Raising a lower bound for paired electrons, a few operators at a time: 8 electrons in 6 orbitals of cis-diazene with its H1–N2–N3–H4 dihedral at 80°

cis-diazene (H₂N₂, SMILES [H]/N=N\[H], with its heavy atoms numbered from the left), turned about its N2–N3 bond so that the dihedral H1–N2–N3–H4 is 80° (from 0°). Bond lengths in Å: H1–N2 1.04; N2–N3 1.21. We keep 8 electrons in 6 localized RHF/def2-SVP orbitals, and freeze the other 8. Filled in the mean field: 1 = σ(H1–N2), 2 = sp(N2), 3 = sp(N3), 4 = π(N2–N3). Empty: 5 = π*(N2–N3), 6 = σ*(H1–N2).

We keep only the states in which every orbital is empty or holds a pair (seniority zero), so that each orbital is a pseudospin. Let b_p remove the pair from orbital p, and n_p = b_p†b_p. Operators on different orbitals commute, b_p b_p = 0 and b_p b_p† = 1 − n_p. Then H = Σ ε_p n_p + Σ_(p<q) [V_pq n_p n_q + K_pq (b_p†b_q + b_q†b_p)], where ε is the energy of a pair, V the repulsion of two pairs and K the exchange integral. It is defined by these rounded values, in millihartree, and any others are zero.
ε1 = −7302, ε2 = −7000, ε3 = −6078, ε4 = −6932, ε5 = −6548, ε6 = −5253
V12 = 2045, V13 = 1123, V14 = 1694, V15 = 1782, V16 = 2341, V23 = 1294, V24 = 1821, V25 = 1952, V26 = 1931, V34 = 1821, V35 = 1951, V36 = 1090, V45 = 1842, V46 = 1590, V56 = 1677
K12 = 32, K13 = 3, K14 = 26, K15 = 31, K16 = 165, K23 = 3, K24 = 27, K25 = 40, K26 = 29, K34 = 27, K35 = 40, K36 = 12, K45 = 175, K46 = 15, K56 = 18

E₀ is the lowest energy of this H for 4 pairs. Leaving out states can only raise the energy, so a lower bound for this H is not one for the whole active space. ⟨H⟩ is linear in the moments, the expectation values of normal-ordered products. As H is real, we can take the state to be real, so that a product and its adjoint have the same moment. Minimizing ⟨H⟩ over all values of the moments that meet a chosen set of necessary conditions is a semidefinite program, and gives a lower bound (the moment or sum-of-squares hierarchy, or bootstrap).

The conditions that we impose are:
- Products of occupations have the moments of some probability distribution over determinants with 4 pairs. Any other moment has the box bounds ±0.5.
- The square O†O has ⟨O†O⟩ ≥ 0 for every real combination O of the operators in a chosen basis, so that their moment matrix ⟨A†B⟩ is positive semidefinite. The basis can hold products of b, b† and n on up to two orbitals. The matrix has a block for each change in the number of pairs: b (with nb), b† (with nb†), b†b (with 1, n and nn), bb and b†b†. A moment enters the program when it first appears in H or in a condition, so a larger basis can bring new unknowns. So we test a candidate on the known part of its matrix, leaving out the operators whose products with it are new moments.

This H is small enough to diagonalize, so we do that first. To make a trial state, we take the main kets of the exact lowest state, and optimize and round their amplitudes. This trial state, which we don't normalize, gives an upper bound. Its kets list the orbitals that hold a pair.
ψ = 100|1 2 3 4⟩ − 22|1 2 3 5⟩ − 9|2 3 4 6⟩ − 4|1 2 4 5⟩ − 4|1 3 4 5⟩ − 2|1 3 4 6⟩ + 2|2 3 5 6⟩ − |2 3 4 5⟩
Its energy is U ≈ −17571.565, and its correlation energy, counted from its first ket, is 58. The orbitals hold 1.98, 2.00, 2.00, 1.91, 0.10 and 0.02 electrons, each rounded separately. By the gap we mean U minus the lower bound, and by a gain or loss a rise or fall of the lower bound. We also use E₀ to judge our progress and decide when to stop.

We start with these operators in the basis:
Block b: b1, b2, b3, b4, b5, b6
The bound is then −17657.0.

At each step we look for single operators or small groups that would rule out the current minimizer, and shortlist them, mainly by cheap estimates that use ψ. We try each candidate by solving again, and keep the one that raises the bound most per operator. Those that we show or work through are picked afterwards: the winner, and a sample that favours large gains and violations. Choices are made before rounding, and ties or very near ties are broken arbitrarily. Gains, losses and computed bounds follow from the rounded gaps, so a very small gain or loss shows as zero. Moments, matrix entries, weights and other diagnostics are each rounded from unrounded values, so they can disagree in the last digits, or show as zero when small. Numbers are computed in floating point unless they are called proved. Proved bounds are rounded outwards, and the windows between them come from the printed numbers, as do percentages. By the minimizer we mean the optimal moments, taken near their analytic centre if they aren't unique.

The dual solution is a certificate: it writes ⟨H⟩ as the bound plus nonnegative terms, such as weighted squares. A term's slack is its value in ψ, so the slacks add up to the gap and show where the bound, or ψ, falls short. In a tight certificate, an operator's square can therefore have a large weight only if the operator nearly annihilates ψ. A certificate's split into squares isn't unique, so squares that we quote in different places can come from different splits. In tables, O combines the new operators, and perhaps some already in the basis, so that its square has a negative average at the minimizer.

Step 1. The gap is 85.4. We try 23 candidates, and show 6.
Terms with most slack, taking at most one from each block: the square of b4 + 0.91 b1 + 0.88 b2 + 0.6 b5 + … with weight 24 has 53; 35(0.5 + ⟨b3†b4⟩) has 18.
The off-diagonal moments that lower the minimizer's energy most, relative to ψ, are ⟨b1†b2⟩ = −0.5 (0.00 in ψ; coefficient 64 in ⟨H⟩, counting every term with this moment), ⟨b3†b4⟩ = −0.5 (0.01 in ψ; coefficient 54 in ⟨H⟩) and ⟨b2†b4⟩ = −0.48 (0.01 in ψ; coefficient 54 in ⟨H⟩).
add | O | ⟨O†O⟩ | in ψ | gain
n3, b3†b4, n3n4 | b3†b4 + 0.7 n3 − 0.5 n3n4 | −0.65 | 0.074 | 17.1
n1b2 | b2 − 0.9 n1b2 + 0.4 b1 | −0.23 | 0.18 | 24.2
n2b1 | b1 − 0.9 n2b1 + 0.5 b2 | −0.23 | 0.26 | 20.6
n4b2 | b2 − 0.9 n4b2 + 0.4 b4 | −0.21 | 0.21 | 11.8
b1†, b2†, b4† | b1† + b2† + b4† | −2.9 | 0.08 | 60.5
n3b4†, n4b3† | n3b4† + n4b3† | −1.0 | 0.06 | 17.1
We keep n1b2. To see why n1b2 and b2 go together, note that n1b2|1 2 3 4⟩ = b2|1 2 3 4⟩. So this ket of ψ is annihilated by n1b2 − b2. Its square averages to 0.008 in ψ, against 1.0 for n1b2 alone. The new certificate has n1b2 in the square of b2 − 0.97 n1b2 + 0.11 b1 + 0.07 b4, with weight 251.

Step 2. The gap is 61.2. We try 27 candidates, and show 12.
(a) The minimizer has ⟨n1b2†b4⟩ = −0.5 (0.01 in ψ; coefficient 0 in ⟨H⟩), ⟨n1⟩ = 0.99, ⟨n1n2⟩ = 0.99 and ⟨n1n4⟩ = 0.98. For O = b2†b1 + b4†b1,
⟨O†O⟩ = [⟨n1⟩ − ⟨n1n2⟩] + [⟨n1⟩ − ⟨n1n4⟩] + 2⟨n1b2†b4⟩ = 0.00 + 0.01 − 1.00 = −0.99, against 0.06 in ψ.
Adding b2†b1 and b4†b1 would constrain ⟨n1b2†b4⟩, whose box-bound term has slack 17. They gain 16.8.
(b) The minimizer has ⟨n4⟩ = 0.98 and ⟨n2n4⟩ = 0.98. For O = b4 − 0.9 n2b4 + 0.5 n1b2,
⟨O†O⟩ = ⟨n4⟩ + 0.81⟨n2n4⟩ + 0.25⟨n1n2⟩ − 1.8⟨n2n4⟩ + ⟨n1b2†b4⟩ = 0.98 + 0.79 + 0.25 − 1.76 − 0.50 = −0.24, against 0.27 in ψ.
Adding n2b4 would bring in 4 new moments. It gains 14.5.
(c) The minimizer has ⟨b3†b4⟩ = −0.5 (0.01 in ψ; coefficient 54 in ⟨H⟩), ⟨n3⟩ = 1 and ⟨n3n4⟩ = 0.98. For O = n3b4† + n4b3†,
⟨O†O⟩ = [⟨n3⟩ − ⟨n3n4⟩] + [⟨n4⟩ − ⟨n3n4⟩] + 2⟨b3†b4⟩ = 0.02 + 0.00 − 1.00 = −0.98, against 0.06 in ψ.
Adding n3b4† and n4b3† would constrain ⟨b3†b4⟩, whose box-bound term has slack 17. They gain 17.2.
Gains from other candidates: the constant, b2†b1 and b4†b1 → 27.4; n1b4 → 13.2; n2b1 → 1.9; n4b1 → 11.4; n4b2 → 10.7; b1†, b2† and n1b4† → 35.1; b1†, b4† and n1b2† → 35.1; b1†, n1b2† and n1b4† → 35.1; b3†, b4† and n1b2† → 34.8.
We keep n2b4. Note that n2b4|1 2 3 4⟩ = b4|1 2 3 4⟩. So this ket of ψ is annihilated by n2b4 − b4. Its square averages to 0.002 in ψ, against 1.0 for n2b4 alone. The new certificate has n2b4 in the square of b4 − 0.96 n2b4 + 0.14 n1b2 + 0.04 b3 + …, with weight 99.

Step 3. The gap is 46.7. We try 28 candidates.
Terms with most slack: 28(0.5 + ⟨b3†b4⟩) has 14; 26(0.5 + ⟨b1†b4⟩) has 13.
Off the diagonal, the energy is lowered most by ⟨b3†b4⟩ = −0.5 (0.01 in ψ; coefficient 54 in ⟨H⟩), ⟨b1†b4⟩ = −0.5 (0.00 in ψ; coefficient 52 in ⟨H⟩), ⟨b2†b4⟩ = −0.17 (0.01 in ψ; coefficient 54 in ⟨H⟩) and ⟨b1†b2⟩ = −0.06 (0.00 in ψ; coefficient 64 in ⟨H⟩).
As a check, we then solve for each operator not yet in block b, with these gains: n1b3 → 0.2; n1b4 → 15.0; n1b5 → 0.9; n1b6 → 0.2; n2b1 → 1.7; n2b3 → 0.2; n2b5 → 0.6; n2b6 → 0.2; n3b1 → 0.1; n3b2 → 0.0; n3b4 → 14.1; n3b5 → 0.2; n3b6 → 0.0; n4b1 → 11.0; n4b2 → 2.4; n4b3 → 11.3; n4b5 → 0.7; n4b6 → 0.0; n5b1 → 0.0; n5b2 → 0.0; n5b3 → 0.0; n5b4 → 0.0; n5b6 → 0.0; n6b1 → 0.0; n6b2 → 1.2; n6b3 → 0.0; n6b4 → 0.0; n6b5 → 0.0.
The best of these is also the best of our candidates. We keep n1b4. Note that n1b4|1 2 3 4⟩ = b4|1 2 3 4⟩. So this ket of ψ is annihilated by n1b4 − b4. Its square averages to 0.0077 in ψ, against 0.95 for n1b4 alone. The new certificate has n1b4 in the square of b4 − 0.72 n1b4 + 0.62 b2 − 0.57 n1b2 + …, with weight 176.

Step 4. The gap is 31.7. We try 28 candidates, and show 9.
Terms with most slack: 27(0.5 + ⟨b3†b4⟩) has 14; the square of b2 − 0.94 n1b2 + 0.88 b6 + 0.82 b4 + … with weight 154 has 8.
(a) The minimizer has ⟨b3†b4⟩ = −0.5 (0.01 in ψ; coefficient 54 in ⟨H⟩), ⟨n3⟩ = 1, ⟨n4⟩ = 0.99 and ⟨n3n4⟩ = 0.99. For O = b4 − 0.9 n3b4 + 0.4 b3,
⟨O†O⟩ = ⟨n4⟩ + 0.81⟨n3n4⟩ + 0.16⟨n3⟩ − 1.8⟨n3n4⟩ + 0.8⟨b3†b4⟩ = 0.99 + 0.80 + 0.16 − 1.78 − 0.40 = −0.23, against 0.18 in ψ.
Adding n3b4 would bring in 5 new moments. It gains 14.2.
(b) The minimizer has ⟨n1b2†b4⟩ = −0.16 (0.01 in ψ; coefficient 0 in ⟨H⟩), ⟨n2⟩ = 0.97, ⟨n1n4⟩ = 0.98, ⟨n2n4⟩ = 0.961 and ⟨n1n2n4⟩ = 0.95. For O = b2 + 0.9 n1b4 − 0.9 n4b2 − 0.8 n2b4,
⟨O†O⟩ = ⟨n2⟩ + 0.81⟨n1n4⟩ + 1.45⟨n2n4⟩ + 1.8⟨n1b2†b4⟩ − 1.8⟨n2n4⟩ − 1.44⟨n1n2n4⟩ = 0.97 + 0.79 + 1.39 − 0.29 − 1.73 − 1.37 = −0.24, against 0.086 in ψ.
Adding n4b2 would bring in 4 new moments. It gains 2.4.
Gains from other candidates: b4†b3, n4 and n3n4 → 17.3; n2b3 → 0.4; n2b3, n3b4 and n4b3 → 18.0; n3b2 → 0.4; b3† and b4† → 17.3; b4† and n4b3† → 17.3; n3b4† and n4b3† → 17.3.
We keep n3b4. Note that n3b4|1 2 3 4⟩ = b4|1 2 3 4⟩. So this ket of ψ is annihilated by n3b4 − b4. Its square averages to 0.002 in ψ, against 1.0 for n3b4 alone. The new certificate has n3b4 in the square of n3b4 − 0.55 b4 − 0.23 n2b4 − 0.23 n1b4 + …, with weight 115.

If a square averages to −v at the minimizer, forcing it up to zero should raise the bound by about kv²/2, where k is its stiffness. A new operator often gains more than that, since it allows other squares too. One extra solve gives the stiffness of every square: 1/k = gᵀ(∇²Φ)⁻¹g, where g is the gradient of that average with respect to the independent moments, and Φ = −μ Σ log det is the interior-point solver's barrier, summed over the blocks and scalar inequalities, at the central path's point with μ = gap/200. These estimates can be a poor guide, so we leave them out at steps where box bounds account for much of the gap, and out of a step's table, or its set of worked examples, if that has an estimate far above the gap.

Step 5. The gap is 17.53. We try 27 candidates, and show 8.
Terms with most slack: the square of b4 + 0.94 b6 + 0.91 b2 − 0.83 n1b2 + … with weight 159 has 8.0.
Off the diagonal, the energy is lowered most by ⟨b3†b4⟩ = −0.15 (0.01 in ψ; coefficient 54 in ⟨H⟩), ⟨b2†b4⟩ = −0.13 (0.01 in ψ; coefficient 54 in ⟨H⟩) and ⟨b1†b6⟩ = −0.111 (−0.089 in ψ; coefficient 330 in ⟨H⟩).
The minimizer has ⟨b1†b3⟩ = 0.5 (0.00 in ψ; coefficient 6 in ⟨H⟩), ⟨n1⟩ = 0.99, ⟨n3⟩ = 0.97 and ⟨n1n3⟩ = 0.97. For O = b1 − 0.9 n3b1 − 0.5 b3,
⟨O†O⟩ = ⟨n1⟩ + 0.81⟨n1n3⟩ + 0.25⟨n3⟩ − 1.8⟨n1n3⟩ − ⟨b1†b3⟩ = 0.99 + 0.79 + 0.24 − 1.75 − 0.50 = −0.23, against 0.26 in ψ.
Adding n3b1 would bring in 4 new moments, and give the enlarged matrix the lowest eigenvalue −0.14, whose eigenvector's square has stiffness 14, which suggests a gain of 0.14. It gains 0.37.
Other candidates:
add | lowest eigenvector of the enlarged matrix | eigenvalue −v | eigenvector's square in ψ | k | kv²/2 | gain
n1b5 | 0.8 n1b5 + 0.5 b5 + 0.2 n1b4 + 0.1 b4 + … | −0.015 | 0.0043 | 5400 | 0.61 | 0.20
n4b3 | 0.6 b3 − 0.5 n4b3 − 0.5 n3b4 + 0.4 n2b4 + … | −0.10 | 0.025 | 1000 | 5.0 | 3.46
n4b5 | 0.8 b5 − 0.5 n4b5 + 0.1 n3b4 + 0.07 n2b4 + … | −0.029 | 0.0004 | 13000 | 5.5 | 3.80
n4b6 | 0.7 b6 − 0.5 n4b6 − 0.4 b4 + 0.2 n1b4 + … | −0.0036 | 0.00085 | 160000 | 1.0 | 1.02
n1b3†, n3b1† | 0.7 n3b1† − 0.7 n1b3† | −0.49 | 0.004 | 3.8 | 0.46 | 0.35
n3b5†, n5b4† | n5b4† + 0.2 n3b5† | −0.047 | <0.0001 | 5000 | 5.5 | 2.81
b1†b2†, b1†b6† | 0.7 b1†b2† − 0.7 b1†b6† | −0.012 | <0.0001 | 59000 | 4.2 | 3.25
We keep n4b5.

Step 6. The gap is 13.73. We try 27 candidates, and show 9.
The minimizer has ⟨n3b2†b4⟩ = −0.094 (0.01 in ψ; coefficient 0 in ⟨H⟩), ⟨n3⟩ = 0.997, ⟨n2n3⟩ = 0.99 and ⟨n3n4⟩ = 0.95. For O = b2†b3 + 0.8 b4†b3,
⟨O†O⟩ = [⟨n3⟩ − ⟨n2n3⟩] + 0.64[⟨n3⟩ − ⟨n3n4⟩] + 1.6⟨n3b2†b4⟩ = 0.007 + 0.030 − 0.150 = −0.113, against 0.045 in ψ.
Adding b2†b3 and b4†b3 would give eigenvalue −0.068 and stiffness 530, so we expect 1.2. They gain 1.08.
Other candidates:
add | eigenvector | −v | in ψ | k | kv²/2 | gain
n1b6 | 0.8 b6 − 0.5 n1b6 + 0.1 b1 + … | −0.0045 | 0.00062 | 89000 | 0.90 | 0.95
n2b1 | 0.5 b1 − 0.5 n2b1 + 0.5 b2 − 0.4 n1b2 + … | −0.037 | 0.0047 | 3400 | 2.3 | 2.30
n3b2 | 0.7 n3b2 − 0.5 b2 − 0.4 n1b2 − 0.3 b3 + … | −0.15 | 0.13 | 16 | 0.18 | 0.45
n4b6 | 0.6 b6 − 0.5 n4b6 − 0.4 b5 − 0.4 b4 + … | −0.0041 | 0.00088 | 76000 | 0.64 | 0.42
b2†, n2b1† | 0.7 n2b1† + 0.7 b2† | −0.066 | 0.0071 | 1300 | 2.8 | 2.25
n1b2†, n2b1† | 0.7 n2b1† + 0.7 n1b2† | −0.066 | 0.0071 | 1300 | 2.8 | 2.25
n1b3†, n3b1† | 0.7 n1b3† − 0.7 n3b1† | −0.50 | 0.004 | 3.1 | 0.39 | 0.12
b1†b2†, b1†b6† | 0.7 b1†b2† − 0.7 b1†b6† | −0.0088 | 0.00005 | 65000 | 2.5 | 2.34
We keep n2b1. Note that n2b1|1 2 3 4⟩ = b1|1 2 3 4⟩. So this ket of ψ is annihilated by n2b1 − b1. Its square averages to 0.002 in ψ, against 1.0 for n2b1 alone. The new certificate has n2b1 in the square of n1b2 − b2 + 0.5 n2b1 − 0.49 b1 + …, with weight 54.

Step 7. The gap is 11.43. We try 25 candidates, and show 12.
(a) The minimizer has ⟨n1b2†b4⟩ = −0.10 (0.01 in ψ; coefficient 0 in ⟨H⟩), ⟨n1⟩ = 1.00, ⟨n1n2⟩ = 0.99 and ⟨n1n4⟩ = 0.95. For O = b2†b1 + 0.8 b4†b1,
⟨O†O⟩ = [⟨n1⟩ − ⟨n1n2⟩] + 0.64[⟨n1⟩ − ⟨n1n4⟩] + 1.6⟨n1b2†b4⟩ = 0.010 + 0.032 − 0.160 = −0.118, against 0.044 in ψ.
Adding b2†b1 and b4†b1 would give eigenvalue −0.074 and stiffness 1200, so we expect 3.3. They gain 1.63.
(b) The minimizer has ⟨b2†b3⟩ = −0.5 (0.00 in ψ; coefficient 6 in ⟨H⟩), ⟨n2⟩ = 0.99, ⟨n3⟩ = 1.00 and ⟨n2n3⟩ = 0.99. For O = n2b3† + n3b2†,
⟨O†O⟩ = [⟨n2⟩ − ⟨n2n3⟩] + [⟨n3⟩ − ⟨n2n3⟩] + 2⟨b2†b3⟩ = 0.00 + 0.01 − 1.00 = −0.99, against 0.01 in ψ.
Adding n2b3† and n3b2† would give eigenvalue −0.49 and stiffness 4.9, so we expect 0.59. They gain 0.42.
(c) The minimizer has ⟨n3b2†b4⟩ = −0.11 (0.01 in ψ; coefficient 0 in ⟨H⟩), ⟨n2n4⟩ = 0.941, ⟨n3n4⟩ = 0.95 and ⟨n2n3n4⟩ = 0.939. For O = n2b4 − n3b4 − 0.9 b2 + 0.8 n4b2,
⟨O†O⟩ = 1.64⟨n2n4⟩ + ⟨n3n4⟩ + 0.81⟨n2⟩ − 2⟨n2n3n4⟩ + 1.8⟨n3b2†b4⟩ − 1.44⟨n2n4⟩ = 1.543 + 0.950 + 0.802 − 1.878 − 0.198 − 1.355 = −0.136, against 0.065 in ψ.
Adding n4b2 would bring in the new moments ⟨n4b1†b2⟩, ⟨n4b2†b3⟩ and ⟨n4b2†b6⟩, and give eigenvalue −0.058 and stiffness 2300, so we expect 3.9. It gains 2.26.
Gains from other candidates: b2†b1, b4†b1 and b5†b1 → 2.29; n1b3 → 0.03; n1b6 → 2.00; n2b3 → 0.42; n2b6 → 2.02; n3b2 → 0.44; n4b3 → 0.93; n1b4† and n4b2† → 1.73; n2b4† and n4b2† → 1.74.
We keep n4b2.

Step 8. The gap is 9.17. We try 25 candidates, and show 10.
Terms with most slack: the square of b4 + 0.84 b5 + 0.64 b6 − 0.57 n1b4 + … with weight 377 has 4.5.
(a) The minimizer has ⟨n1b3†b4⟩ = −0.072 (0.01 in ψ; coefficient 0 in ⟨H⟩), ⟨n3⟩ = 1.00, ⟨n1n4⟩ = 0.946, ⟨n3n4⟩ = 0.947 and ⟨n1n3n4⟩ = 0.942. For O = n1b4 − n3b4 + 0.8 b3 − 0.7 n4b3,
⟨O†O⟩ = ⟨n1n4⟩ + 1.49⟨n3n4⟩ + 0.64⟨n3⟩ − 2⟨n1n3n4⟩ + 1.6⟨n1b3†b4⟩ − 1.12⟨n3n4⟩ = 0.946 + 1.411 + 0.640 − 1.884 − 0.115 − 1.061 = −0.063, against 0.061 in ψ.
Adding n4b3 would bring in 4 new moments, and give eigenvalue −0.036 and stiffness 960, so we expect 0.62. It gains 0.87.
(b) The minimizer has ⟨n2n6⟩ = 0.0048 (0.0080 in ψ), ⟨n2b1†b6⟩ = −0.104 (−0.089 in ψ; coefficient 0 in ⟨H⟩) and ⟨n1n2⟩ = 0.99. For O = b2b6 + 0.1 b1b2,
⟨O†O⟩ = ⟨n2n6⟩ + 0.01⟨n1n2⟩ + 0.2⟨n2b1†b6⟩ = 0.0048 + 0.0099 − 0.0208 = −0.0061, against 0.00011 in ψ.
Adding b1b2 and b2b6 would give eigenvalue −0.0060 and stiffness 33000, so we expect 0.59. They gain 0.54.
Gains from other candidates: b1†b2 and b3†b2 → 0.01; n1b3 → 0.03; n2b6 → 0.55; n3b2 → 0.01; n4b1 → 0.99; n3b1† and n2b3† → 0.01; n1b4† and n4b1† → 0.96; b1†b4† and b1†b6† → 1.08.
We keep n4b1.

Step 9. The gap is 8.18. We try 25 candidates.
Off the diagonal, the energy is lowered most by ⟨b1†b6⟩ = −0.107 (−0.089 in ψ; coefficient 330 in ⟨H⟩), ⟨b3†b4⟩ = −0.07 (0.01 in ψ; coefficient 54 in ⟨H⟩) and ⟨b1†b5⟩ = −0.06 (−0.01 in ψ; coefficient 62 in ⟨H⟩).
As a check, we then solve for each operator not yet in block b, with these gains: n1b3 → 0.04; n1b5 → 0.23; n1b6 → 1.78; n2b3 → 0.16; n2b5 → 0.08; n2b6 → 1.78; n3b1 → 0.05; n3b2 → 0.10; n3b5 → 0.33; n3b6 → 0.00; n4b3 → 1.08; n4b6 → 0.01; n5b1 → 0.00; n5b2 → 0.00; n5b3 → 0.00; n5b4 → 0.53; n5b6 → 0.04; n6b1 → 0.06; n6b2 → 0.05; n6b3 → 0.00; n6b4 → 0.14; n6b5 → 0.08.
The best of these is also the best of our candidates. We keep n1b6.

Step 10. The gap is 6.40. We try 26 candidates, and show 8.
Terms with most slack: the square of b5 + 0.78 b4 + 0.42 b6 − 0.41 n3b4 + … with weight 424 has 3.5.
(a) The minimizer has ⟨b1†b3⟩ = 0.24 (0.00 in ψ; coefficient 6 in ⟨H⟩), ⟨n1⟩ = 0.99, ⟨n3⟩ = 0.99, ⟨n1n4⟩ = 0.941, ⟨n3n4⟩ = 0.944 and ⟨n4b1†b3⟩ = 0.08. For O = b1 − b3 − 0.9 n4b1 + 0.9 n4b3,
⟨O†O⟩ = ⟨n1⟩ + ⟨n3⟩ + 0.81⟨n1n4⟩ + 0.81⟨n3n4⟩ − 2⟨b1†b3⟩ − 1.8⟨n1n4⟩ + 1.98⟨n4b1†b3⟩ − 1.8⟨n3n4⟩ = 3.507 (diagonal) − 3.715 (cross terms) = −0.208, against 0.11 in ψ.
Adding n4b3 would bring in 4 new moments, and give eigenvalue −0.092 and stiffness 77, so we expect 0.33. It gains 1.02.
(b) The minimizer has ⟨b2†b3⟩ = −0.27 (0.00 in ψ; coefficient 6 in ⟨H⟩), ⟨n2⟩ = 1.00 and ⟨n2n3⟩ = 0.99. For O = n2b3† + n3b2†,
⟨O†O⟩ = [⟨n2⟩ − ⟨n2n3⟩] + [⟨n3⟩ − ⟨n2n3⟩] + 2⟨b2†b3⟩ = 0.01 + 0.00 − 0.54 = −0.53, against 0.006 in ψ.
Adding n2b3† and n3b2† would give eigenvalue −0.27 and stiffness 2.9, so we expect 0.11. They gain 0.07. The new minimizer satisfies this square mainly by moving ⟨b2†b3⟩ from −0.27 to 0.00.
(c) The minimizer has ⟨b3†b4⟩ = −0.074 (0.01 in ψ; coefficient 54 in ⟨H⟩) and ⟨n4⟩ = 0.950. For O = n4b3† + 0.7 b4†,
⟨O†O⟩ = [⟨n4⟩ − ⟨n3n4⟩] + 0.49[1 − ⟨n4⟩] + 1.4⟨b3†b4⟩ = 0.006 + 0.025 − 0.104 = −0.073, against 0.036 in ψ.
Adding b4† and n4b3† would give eigenvalue −0.049 and stiffness 1000, so we expect 1.2. They gain 1.00.
Gains from other candidates: b3†b2 and b4†b2 → 0.69; n1b3 → 0.14; n2b3 → 0.11; n3b2 → 0.10; b1†b4†, b2†b4† and b3†b4† → 0.21.
We keep n4b3. The new certificate has n4b3 in the square of n4b5 − 0.5 b5 − 0.34 b4 + 0.09 n4b3 + …, with weight 895.

Step 11. The gap is 5.38. We try 23 candidates, and show 9.
(a) The minimizer has ⟨n4b2†b3⟩ = −0.49 (0.00 in ψ; coefficient 0 in ⟨H⟩), ⟨n2⟩ = 1.00, ⟨n2n3⟩ = 1.00 and ⟨n3n4⟩ = 0.95. For O = b2 − 0.9 n3b2 + 0.5 n4b3,
⟨O†O⟩ = ⟨n2⟩ + 0.81⟨n2n3⟩ + 0.25⟨n3n4⟩ − 1.8⟨n2n3⟩ + ⟨n4b2†b3⟩ = 1.00 + 0.81 + 0.24 − 1.80 − 0.49 = −0.24, against 0.25 in ψ.
Adding n3b2 would bring in 6 new moments, and give eigenvalue −0.24 and stiffness 10, so we expect 0.29. It gains 0.51.
(b) The minimizer has ⟨b2†b3⟩ = −0.5 (0.00 in ψ; coefficient 6 in ⟨H⟩) and ⟨n3⟩ = 1.00. For O = n2b3† + n3b2†,
⟨O†O⟩ = [⟨n2⟩ − ⟨n2n3⟩] + [⟨n3⟩ − ⟨n2n3⟩] + 2⟨b2†b3⟩ = 0.00 + 0.00 − 1.00 = −1.00, against 0.01 in ψ.
Adding n2b3† and n3b2† would give eigenvalue −0.50 and stiffness 10, so we expect 1.3. They gain 0.55.
(c) The minimizer has ⟨n4b1†b3⟩ = −0.5 (0.00 in ψ; coefficient 0 in ⟨H⟩), ⟨n1n3⟩ = 0.99 and ⟨n1n4⟩ = 0.94. For O = b3 − 0.9 n1b3 + 0.5 n4b1,
⟨O†O⟩ = ⟨n3⟩ + 0.81⟨n1n3⟩ + 0.25⟨n1n4⟩ − 1.8⟨n1n3⟩ + ⟨n4b1†b3⟩ = 1.00 + 0.80 + 0.24 − 1.78 − 0.50 = −0.24, against 0.25 in ψ.
Adding n1b3 would bring in the new moments ⟨n1b3†b5⟩, ⟨n1n2b3†b4⟩ and ⟨n1n4b3†b5⟩, and give eigenvalue −0.18 and stiffness 4.4, so we expect 0.07. It gains 0.20.
Gains from other candidates: b2†b1, b3†b1 and n2n4 → 0.74; b2†b4 and b3†b4 → 0.54; n2b3 → 0.50; b2† and n2b3† → 0.55; n1b3†, n2b3† and n4b2† → 0.54; n2b3† and n4b2† → 0.54.
We keep n3b2.

Step 12. The gap is 4.87. We try 25 candidates, and show 8.
Off the diagonal, the energy is lowered most by ⟨b1†b3⟩ = −0.46 (0.00 in ψ; coefficient 6 in ⟨H⟩), ⟨b4†b5⟩ = −0.217 (−0.209 in ψ; coefficient 350 in ⟨H⟩) and ⟨b1†b4⟩ = −0.020 (0.002 in ψ; coefficient 52 in ⟨H⟩).
add | eigenvector | −v | in ψ | k | kv²/2 | gain
b1†b4, b3†b4 | 0.7 b3†b4 + 0.7 b1†b4 | −0.48 | 0.005 | 3.5 | 0.40 | 0.24
n2b5 | 0.6 n2b5 − 0.5 b5 − 0.5 n4b5 − 0.4 n3b2 + … | −0.0017 | 0.00063 | 33000 | 0.05 | 0.05
n3b1 | 0.8 n3b1 − 0.3 n2b1 − 0.3 b1 − 0.3 n4b1 + … | −0.19 | 0.21 | 5.5 | 0.10 | 0.40
n5b3 | 0.7 b5 − 0.5 n4b5 + 0.3 b3 − 0.3 n5b3 + … | −0.00010 | 0.00025 | 150000 | <0.01 | 0.00
n6b4 | 0.7 b6 + 0.5 n1b4 − 0.4 b4 + 0.4 n6b4 + … | −0.00084 | 0.00047 | 1500000 | 0.53 | 0.42
n2b1†, n4b3† | 0.7 n4b3† + 0.7 n2b1† | −0.49 | 0.005 | 3.6 | 0.43 | 0.26
n1b3†, n4b1†, n2b3† | 0.7 n4b1† + 0.5 n2b3† + 0.5 n1b3† | −0.69 | 0.006 | 1.8 | 0.43 | 0.26
b1†b4†, b1†b6† | 0.7 b1†b4† − 0.7 b1†b6† | −0.0019 | 0.00042 | 180000 | 0.32 | 0.48
We keep n6b4.

Step 13. The gap is 4.45. We try 23 candidates, and show 8.
(a) The minimizer has ⟨n2b1†b3⟩ = −0.5 (0.00 in ψ; coefficient 0 in ⟨H⟩), ⟨n1⟩ = 0.99, ⟨n2⟩ = 1.00, ⟨n1n2⟩ = 0.99 and ⟨n1n3⟩ = 0.99. For O = n2b1† + n1b3†,
⟨O†O⟩ = [⟨n2⟩ − ⟨n1n2⟩] + [⟨n1⟩ − ⟨n1n3⟩] + 2⟨n2b1†b3⟩ = 0.01 + 0.00 − 1.00 = −0.99, against 0.01 in ψ.
Adding n2b1† and n1b3† would give eigenvalue −0.50 and stiffness 4.0, so we expect 0.50. They gain 0.27.
(b) The minimizer has ⟨n2n4b1†b3⟩ = −0.5 (0.00 in ψ; coefficient 0 in ⟨H⟩), ⟨n3n4⟩ = 0.95 and ⟨n1n2n3⟩ = 0.99. For O = n2b1 − 0.9 n3b1 + 0.5 n4b3,
⟨O†O⟩ = ⟨n1n2⟩ + 0.81⟨n1n3⟩ + 0.25⟨n3n4⟩ − 1.8⟨n1n2n3⟩ + ⟨n2n4b1†b3⟩ = 0.99 + 0.80 + 0.24 − 1.78 − 0.50 = −0.25, against 0.25 in ψ.
Adding n3b1 would bring in 4 new moments, and give eigenvalue −0.20 and stiffness 5.9, so we expect 0.12. It gains 0.31.
(c) The minimizer has ⟨b3†b6⟩ = 0.040 (0.00 in ψ; coefficient 24 in ⟨H⟩), ⟨n1⟩ = 0.992, ⟨n3⟩ = 0.997, ⟨n6⟩ = 0.008, ⟨n1n3⟩ = 0.992, ⟨n1n6⟩ = 0.000 and ⟨n1b3†b6⟩ = −0.004. For O = b1†b3† − b1†b6†,
⟨O†O⟩ = [1 − ⟨n1⟩ − ⟨n3⟩ + ⟨n1n3⟩] + [1 − ⟨n1⟩ − ⟨n6⟩ + ⟨n1n6⟩] − 2[⟨b3†b6⟩ − ⟨n1b3†b6⟩] = 0.003 + 0.000 − 0.088 = −0.085, against 0.0001 in ψ.
Adding b1†b3† and b1†b6† would give eigenvalue −0.043 and stiffness 420, so we expect 0.39. They gain 0.24.
Gains from other candidates: b1†b2 and b3†b2 → 0.27; n1b3 → 0.31; n2b1† and n4b3† → 0.28; n3b1† and n2b3† → 0.27; n4b1† and n2b3† → 0.28.
We keep n3b1.

Steps 14 and 15, showing only what we keep:
step | gap | add | O | ⟨O†O⟩ | in ψ | gain
14 | 4.14 | b1†b5†, b1†b6† | b1†b6† − 0.6 b1†b5† | −0.0027 | 0.0018 | 0.60
15 | 3.54 | b1†b4† | b1†b4† − 0.9 b1†b6† + 0.3 b1†b5† | −0.0016 | <0.00001 | 0.25

With 16 operators added, the bound is −17574.86 and the gap is 3.29. We stop here to keep the program small.

Gains from completing one block: b†b → 3.01; b → 0.66; b† → 3.01; bb → 0.30; b†b† → 0.24.
Putting every allowed operator into the basis would leave a gap of 0.275.

To see which of the first 14 choices still matter, we take each out of the final basis in turn:
operators | gain when added | loss if removed now
n1b2 | 24.2 | 3.76
n2b4 | 14.5 | 7.23
n1b4 | 15.0 | 7.24
n3b4 | 14.2 | 7.31
n4b5 | 3.80 | 0.00
n2b1 | 2.30 | 5.20
n4b2 | 2.26 | 1.49
n4b1 | 0.99 | 0.03
n1b6 | 1.78 | 2.71
n4b3 | 1.02 | 1.56
n3b2 | 0.51 | 0.59
n6b4 | 0.42 | 0.00
n3b1 | 0.31 | 1.00
b1†b5†, b1†b6† | 0.60 | 0.85

The sum-of-squares certificate for the conditions that we chose, rounded to rational numbers and verified in exact arithmetic, proves E₀ ≥ −17574.85. These are some of its main squares:
weight | operator | slack
3090 | n1b6 − 0.54 b6 − 0.08 b4 + 0.07 n1b4 + … | 0.15
839 | b6 + 0.2 b1 + 0.13 b5 + 0.13 b4 + … | 0.42
737 | b5 + 0.13 b4 + 0.1 n1b4 + 0.05 b3 + … | 0.99
169 | b4 − 0.41 n2b4 − 0.39 n3b4 − 0.2 n4b5 + … | 0.58
52 | n3b4 − 0.89 n2b4 + 0.7 n4b5 + 0.25 b2 + … | 0.68
42 | n2b1 − 0.74 b1 + 0.59 n1b2 − 0.34 n3b2 + … | 0.33

With the trial state, we have proved −17574.85 ≤ E₀ ≤ −17571.56, a window of 3.29, or 5.7% of ψ's correlation energy. Our earlier diagonalization gave E₀ ≈ −17571.84, so the lower bound is off by 3.01 and the upper by 0.28.